Stability against breakup of an exciton on a neutral donor with hole mass 1 and electron mass 2

Four point charges move in continuous three-dimensional space, with H = Σ pᵢ²/2mᵢ + Σᵢ<ⱼ qᵢqⱼ/rᵢⱼ and ħ = 1. Particles 1 to 4 have charges +1, −1, −1, +1 and masses ∞, 2, 2, 1. E is the bottom of the spectrum, with identical particles symmetric in space. Labels such as 12 name groups of particles. Is there a bound state, and by how much?

All bounds are rounded outwards (lower ones down, upper ones up), with T and the required −V rounded up. Percentages come from the printed numbers and, except the first trial function's, are rounded down.

By the HVZ theorem the continuum starts at the lowest breakup into two fragments. A trial energy proves binding only against lower bounds on those. A fragment with no attraction counts as 0, and a pair with attraction −g/r and ν = 1/mᵢ + 1/mⱼ has −g²/(2ν). Triples are bounded below by a verified local energy (Barta) or by their pairs. Upper bounds come from Gaussians or from their own breakups. Rounded outwards:
12, 13: g = 1, ν = 0.5, energy −1
24, 34: g = 1, ν = 1.5, energy [−0.33334, −0.33333]
123: [−1.06100, −1.05549], at least 5.5% below its pair 12
124, 134: [−1.00170, −1.00000], not shown to be below its pair 12
234: [−0.35441, −0.35268], at least 5.8% below its pair 24

The breakups, up to symmetry, are:
fragments | their charges | energy
12 + 34 | 0, 0 | [−1.33334, −1.33333]
123 + 4 | −1, +1 | [−1.06100, −1.05549]
124 + 3 | +1, −1 | [−1.00170, −1.00000]
234 + 1 | −1, +1 | [−0.35441, −0.35268]
14 + 23 | +2, −2 | 0
The lowest is 12 + 34.

A first trial function is exp(−Σ aᵢⱼrᵢⱼ²), with a₁₂ = a₁₃ = 0.49, a₂₄ = a₃₄ = 0.056 and the rest zero. Its kinetic energy is (3/2)Σaν ≈ (3/2)(2 × 0.49 × 0.5 + 2 × 0.056 × 1.5) ≈ 0.987. Each ⟨1/r⟩ is √(8/(πΩ)), where Ω is the pair's resistance in a network of conductances aᵢⱼ: Ω₁₂ = Ω₁₃ = 1.936, Ω₁₄ = 9.949, Ω₂₃ = 3.663, Ω₂₄ = Ω₃₄ = 9.844. The potential energy is −2 × 1.147 + 0.5059 + 0.8338 − 2 × 0.5086 ≈ −1.972. The total, about −0.985, is 26% short of −1.33334.

Sums of such Gaussians, symmetrized and with every aᵢⱼ locally optimized as a random search adds terms, under a growing cap on their widths, give in ball arithmetic the upper bounds U. Margins are relative, and rounded down.
Gaussians | U | margin below −1.33334 | seconds
1 | −1.176 | −11.9% | 0.02
3 | −1.326 | −0.551% | 0.07
8 | −1.376 | 3.19% | 0.2
20 | −1.39638 | 4.72% | 0.9
60 | −1.40022 | 5.01% | 2.4
200 | −1.40051 | 5.03% | 11

U first passes −1.33334 with eight Gaussians. The system is bound, by at least 0.0671. A separate splitting of H into triples gives E ≥ −1.5807, so the binding energy is at most 0.248.

In the last trial state (⟨1/r⟩ is rounded so as to raise the energy, and ⟨r⟩ is uncertified):
pairs | qᵢqⱼ | ⟨1/r⟩ | ⟨r⟩ | ⟨r⟩ of the pair alone
12, 13 | −1 | 1.4186 | 1.24 | 0.750
14 | +1 | 0.52395 | 2.51 | –
23 | +1 | 0.68423 | 1.96 | –
24, 34 | −1 | 0.58599 | 2.45 | 2.25
Its potential energy is thus V ≤ −2.8010, and its kinetic energy is found to be T ≤ 1.1682/m₂ + 1.1682/m₃ + 0.23240/m₄. For other masses the same state, best dilated, gives E ≤ −V²/(4T). That proves binding if it's below each breakup whose fragments don't have opposite charges, since a 1/r tail binds any that do. For example:
change | T | E ≤ | those breakups ≥ | verdict
m₂ × 0.5 | 1.9847 | −0.9882 | −1.2500 (13 + 24) | undecided
m₂ × 0.9 | 1.4655 | −1.3383 | −1.3215 (13 + 24) | bound
m₂ × 1.1 | 1.3475 | −1.4555 | −1.4334 (12 + 34) | bound
m₂ × 2 | 1.1086 | −1.7692 | −2.3334 (12 + 34) | undecided
m₄ × 0.5 | 1.6330 | −1.2011 | −1.2000 (12 + 34) | bound
m₄ × 0.9 | 1.4265 | −1.3749 | −1.3104 (12 + 34) | bound
m₄ × 1.1 | 1.3795 | −1.4218 | −1.3549 (12 + 34) | bound
m₄ × 2 | 1.2844 | −1.5270 | −1.5000 (12 + 34) | bound
m₂ and m₃ × 0.5 | 2.5688 | −0.7635 | −0.7500 (12 + 34) | bound
m₂ and m₃ × 0.9 | 1.5304 | −1.2816 | −1.2215 (12 + 34) | bound
m₂ and m₃ × 1.1 | 1.2944 | −1.5152 | −1.4438 (12 + 34) | bound
m₂ and m₃ × 2 | 0.81650 | −2.4022 | −2.4000 (12 + 34) | bound
At the original masses it's enough that −V ≥ 2.7332 > √(4 × 1.4006 × 1.33334). The repulsions add up to at most 1.209 and can only raise thresholds, so they could all be 5.6% stronger.

Suppose that only one level of the trial state's symmetry lay below ρ = −1.33334, which isn't proved. With the state's variance of 0.0407 and ρ − U ≥ 0.0671, Temple's inequality would give E ≥ −1.4005147 − 0.0407/0.0671 ≥ −2.008, no better than −1.5807. A further calculation, which weights the residual by the inverse kinetic energy (Lehmann and Goerisch), would give −1.400983. Without the hypothesis, this shows only that some level lies between that value and ρ.